An infinite doubly bridged ribbon of BeCl₂, with a cell of 5.7 bohr and model ions

The chain runs along x with period a = 5.7 bohr, and each cell holds Be at (0, 0, 0) and Cl at ±(1/2, 2.75, 0), given as (x/a, y, z) with y and z in bohr. The atoms are clamped model ions, with Z = 2, r_c = 1 for Be, and Z = 7, r_c = 0.74 for Cl. They repel as point charges, and attract an electron by −Z[erf(2r/r_c + 2) + erf(2r/r_c − 2)]/2r. Electrons, N = 16 per cell, move in all of three-dimensional space with kinetic energy p²/2 and repulsion 1/r (atomic units). Bound the ground-state energy per cell, e, in the limit of long periodic supercells.

Bounds are rounded outwards (lower ones down, upper ones up). Gaps and percentages come from the printed numbers.

From below. Replace the repulsion by erf(r/s)/r with s = 1.3, which is smaller and has a positive Fourier transform. Its energy then lies above its tangent at any reference charge (Onsager). Neutralize each ion by Gaussian clouds ∝ exp(−r²/w²), with the charges Be 2 (w = 2.4); Cl 7 (w = 1.5). The electrons become independent, and a cloud of charge q adds q erf(r/√(w² + s²))/r to its ion's potential, which makes it short-ranged:

r | 0.4 | 0.8 | 2 | 4
Be | 0.60 | 0.089 | −0.30 | −0.019
Cl | 2.2 | −1.4 | −0.54 | −0.0077

The constants per cell are −N/(s√π) = −6.944 for the electrons' self-energy, −22.844 for the clouds', and 1.076 from the leftover repulsions Σqq′ erfc(d/√(w² + w′² + s²))/d between sites at distance d. They come from these pairs, at unrounded d:

pair | d | number per cell | energy
Be–Cl | 3.960 | 4 | 1.020
Cl–Cl | 5.500 | 1 | 0.016
Be–Be | 5.700 | 1 | 0.019
Cl–Cl | 5.700 | 2 | 0.021
others | – | – | 0.0004

Neumann walls can only lower the levels, so cut space at a centred tube of cross-section 15 × 12. Outside it the potential exceeds −0.0011, so nothing there lies below the Fermi level, −0.107. Each screened ion's potential is negative from the walls on, so adding its mirror images lowers the potential inside and makes it periodic. Those bands are certified with 4383 cosine and plane waves, where a Schur complement for the others costs 0.014, and on 18 k-points, where concavity in k costs 0.0075. With both allowances they sum to at least −5.359, and the occupied ones, with all but the farthest waves' part of that complement, are:

band | parity | near k = 0 | sampled range | electrons | energy
1 | even in y, even in z | −0.778 | −0.778 to −0.751 | 2 | −1.529
2 | odd in y, even in z | −0.751 | −0.751 to −0.726 | 2 | −1.478
3 | even in y, even in z | −0.283 | −0.317 to −0.271 | 2 | −0.575
4 | odd in y, even in z | −0.160 | −0.267 to −0.155 | 2 | −0.411
5 | even in y, even in z | −0.135 | −0.247 to −0.135 | 2 | −0.419
6 | even in y, odd in z | −0.204 | −0.204 to −0.160 | 2 | −0.367
7 | odd in y, odd in z | −0.168 | −0.168 to −0.134 | 2 | −0.304
8 | odd in y, even in z | −0.107 | −0.151 to −0.107 | 2 | −0.267
The energies total −5.350. Concavity, the farthest waves and rounding take off another 0.009.

From above. Take Bloch orbitals that vanish on the walls (3910 waves, periodic parts frozen around each of 6 k-points). Confining the electric field to the tube can only raise its energy (Thomson), which bounds the electrostatics by an Ewald sum over mirror images, whose cores only repel. The freezing damps exchange at separation r by no more than a factor 1 − (r/18)², and what lies beyond is negative and dropped.

trial state | kinetic | ions and Hartree ≤ | exchange ≤ | e ≤ | time
unpolarized | 10.297 | −33.587 | −5.524 | −28.81 | 8 s

The lower bound depends on the clouds as follows, each with its own s. The sums list the three constants in the order above, and gaps are relative to the trial state's exchange energy.

clouds | s | constants + bands | e ≥ | gap to −28.81, over 5.524 | time
points (w = 0) | 2.1 | −4.299 − 27.403 + 0.112 − 6.328 | −37.92 | 165% | 8 s
Be 2 (w = 2.4); Cl 7 (w = 1.5) | 1.3 | −6.944 − 22.844 + 1.076 − 5.359 | −34.08 | 95% | 8 s

At fixed clouds, s trades two losses, measured here in the best trial state: the dropped repulsion erfc(r/s)/r, mirror images included, and the energy of the density's fluctuations about its mean.

s | dropped repulsion | fluctuations | constants + bands | e ≥
0.59 | 0.472 | 10.2 | −15.300 − 25.766 + 0.767 − 1.238 | −41.54
0.91 | 1.13 | 5.24 | −9.920 − 24.595 + 0.873 − 2.235 | −35.88
1.3 | 2.27 | 2.81 | −6.944 − 22.844 + 1.076 − 5.359 | −34.08
1.6 | 3.36 | 1.89 | −5.642 − 21.410 + 1.296 − 8.702 | −34.46
2 | 5.01 | 1.21 | −4.514 − 19.537 + 1.697 − 13.529 | −35.89

The walls can also be moved in. The spreads are the electrons' uncertified rms y and z.

tube | potential outside ≥ | e ≥ (Neumann) | spread | e ≤ (Dirichlet) | spread
11 × 8 | −0.13 | −34.37 | some at the floor | −28.44 | 2.77, 1.14
13 × 10 | −0.015 | −34.12 | 2.90, 1.21 | −28.76 | 2.83, 1.19
15 × 12 | −0.0011 | −34.08 | 2.88, 1.19 | −28.81 | 2.86, 1.21

So −34.08 ≤ e ≤ −28.81, a gap of 0.329 per electron. Per cell it is 95% of the trial exchange energy and 18% of the upper bound's size. Narrowing the tube to 11 × 8 costs 0.29 below and 0.37 above, and there the proved floor outside, which is not sharp, limits the Fermi level. At s = 1.3 the two losses make up 43.1% and 53.3% of the gap, and the band sum's allowances 0.4%, which leaves 3.2% for the rest.